Magnetization steps of spins 1 on an elongated hexagonal pyramid

All 13 sites have spin s = 1. H = Σ J Sᵢ·Sⱼ over 24 bonds:
J = 1 on the path 1–2–…–6, the path 7–8–…–12, 1–6, 1–7, 1–13, 2–8, 2–13, 3–9, 3–13, 4–10, 4–13, 5–11, 5–13, 6–12, 6–13, 7–12
Bound the lowest energy E(S) of each total spin. With M the total Sᶻ, which M are provably the ground state's in H − hM?

Bounds on E(S) are rounded outwards (lower ones down, upper ones up), and the largest ε is rounded up. Gaps, steps and percentages come from the printed numbers.

The polarized state has E(13) = 24×1 = 24. A magnon Σ uᵢS⁻ᵢ lowers this by ε if εuᵢ = Σⱼ J sⱼ(uᵢ − uⱼ). Here Σⱼ J sⱼ is 4 on {1…6}, 3 on {7…12} and 6 on {13}, which leads to ε(ε² − 5ε + 5)²(ε² − 9ε + 13)(ε² − 9ε + 19)²(ε² − 11ε + 29) = 0. The largest ε is the top root of ε² − 9ε + 13, just under 7.1926. With each spin split into 2s spins 1/2, magnons are bosons whose hard cores and SᶻSᶻ repulsion (J > 0) only raise the energy, so E(13 − k) ≥ 24 − 7.1926k, and ε is the saturation field.

For S = 2, split H − M into solvable pieces and their symmetry images, whose minima add up to a lower bound. S(A) sums the spins on the sites A, and a ⊗ b → c gives the sizes of two spins and of their sum. M′ is a piece's own M:
  (1/6) S₇·S₈ − (1/6)M′ is least at 1 ⊗ 1 → 0: (1/6)×(−2) − (1/6)×0 = −1/3; likewise S₇·S₁₂, S₈·S₉, S₉·S₁₀, S₁₀·S₁₁ and S₁₁·S₁₂
  (1/12) S₁·S(2,6,7) is least at 1 ⊗ 3 → 2: (1/12)×(−4) = −1/3; likewise S₂·S(1,3,8), S₃·S(2,4,9), S₄·S(3,5,10), S₅·S(4,6,11) and S₆·S(1,5,12)
  (1/4) S₇·S(1,8,12) is least at 1 ⊗ 3 → 2: (1/4)×(−4) = −1 [6 images]
  (1/4) S(1,2,13)² − (1/6)M′ is least at spin 0: (1/4)×0 − (1/6)×0 = 0; likewise S(1,6,13)², S(2,3,13)², S(3,4,13)², S(4,5,13)² and S(5,6,13)²
  (1/3) S(1,8)·S(2,7) − (1/3)M′ is least at 2 ⊗ 2 → 0: (1/3)×(−6) − (1/3)×0 = −2 [6 images]
Bonds in several pieces get their full J: 1/2 + 1/3 + 2×1/12 = 1 on 1–2; 2×1/3 + 1/4 + 1/12 = 1 on 1–7; 2×1/2 = 1 on 1–13; 1/3 + 2×1/4 + 1/6 = 1 on 7–8 (and bonds equivalent by symmetry). The pieces' fields total 2×1/3 + 2×1/6 = 1 on 1…12; 6×1/6 = 1 on 13. Subtract the squares' s(s+1) terms, 9. The sum is −6×1/3 − 6×1/3 − 6×1 − 6×2 − 9 = −31, so at M = S, E(S) ≥ −31 + S.

A moment bound minimizes ⟨H⟩ requiring only ⟨O†O⟩ ≥ 0 for spin polynomials O of a given degree (at degree 3, scalars and vectors on connected sites), and that S² acts as S(S+1) in the moments used. From degree 2 it also uses two facts about a sector's lowest state: ⟨[H, Sᵢ·Sⱼ×Sₖ]⟩ = 0, and ⟨[O, [H, O]]⟩ ≥ 0 for O = Σ c Sᵢ·Sⱼ. At S = 2 the sizes are 12 (<0.1 s), 322 (0.4 s) and 1911 (8 s) moments. Certified bounds on E(S), with the pieces retuned for each S:
S | multiplets | magnons ≥ | pieces ≥ | degree 1 ≥ | degree 2 ≥ | degree 3 ≥ | trial ≤
12 | 12 | 16.807 | 15.545 | 1.749 | 16.780 | 16.807 | 16.808
11 | 78 | 9.614 | 9.000 | −4.251 | 10.479 | 10.738 | 10.753
10 | 351 | 2.422 | 3.000 | −9.751 | 4.731 | 5.039 | 5.168
9 | 1209 | −4.771 | −3.000 | −14.751 | −0.510 | −0.179 | −0.014
8 | 3354 | −11.963 | −8.667 | −19.251 | −5.242 | −4.904 | −4.705
7 | 7722 | −19.156 | −13.500 | −23.251 | −9.461 | −9.133 | −8.919
6 | 15,015 | −26.349 | −18.000 | −26.751 | −13.164 | −12.860 | −12.644
5 | 24,882 | −33.541 | −21.000 | −29.751 | −16.346 | −16.074 | −15.866
4 | 35,178 | −40.734 | −24.000 | −32.251 | −19.004 | −18.766 | −18.572
3 | 42,042 | −47.926 | −27.000 | −34.251 | −21.131 | −20.922 | −20.752
2 | 41,262 | −55.119 | −29.000 | −35.751 | −22.725 | −22.532 | −22.395
1 | 30,537 | −62.312 | −30.000 | −36.751 | −23.781 | −23.591 | −23.495
0 | 11,298 | −69.504 | −30.000 | −37.248 | −24.299 | −24.096 | −24.044

Relative to the spectrum's width, about 24 + 24.044 = 48.044, the worst gaps to the trial energies are 95% for magnons (at S = 0), 14% for pieces (at S = 2), 31% for degree 1 (at S = 12), 1.1% for degree 2 (at S = 7) and 0.45% for degree 3 (at S = 6).

M = S is lowest wherever its trial energy − hS is below the lower bound − hS′ of every other spin S′. That proves these steps below saturation:
  M = 0 between h = 0 and −23.591 + 24.044 = 0.453
  M = 1 between h = −23.495 + 24.096 = 0.601 and −22.532 + 23.495 = 0.963
  M = 2 between h = −22.395 + 23.591 = 1.196 and −20.922 + 22.395 = 1.473
  M = 3 between h = −20.752 + 22.532 = 1.78 and −18.766 + 20.752 = 1.986
  M = 4 between h = −18.572 + 20.922 = 2.35 and −16.074 + 18.572 = 2.498
  M = 5 between h = −15.866 + 18.766 = 2.9 and −12.86 + 15.866 = 3.006
  M = 6 between h = −12.644 + 16.074 = 3.43 and −9.133 + 12.644 = 3.511
  M = 7 between h = −8.919 + 12.86 = 3.941 and −4.904 + 8.919 = 4.015
  M = 8 between h = −4.705 + 9.133 = 4.428 and −0.179 + 4.705 = 4.526
  M = 9 between h = −0.014 + 4.904 = 4.89 and 5.039 + 0.014 = 5.053
  M = 10 between h = 5.168 + 0.179 = 5.347 and 10.738 − 5.168 = 5.57
  M = 11 between h = 10.753 − 5.039 = 5.714 and 16.807 − 10.753 = 6.054
  M = 12 between h = 16.808 − 10.738 = 6.07 and 24 − 16.808 = 7.192
The widest of these, at 12/13 of the full M, spans 16% of the saturation field.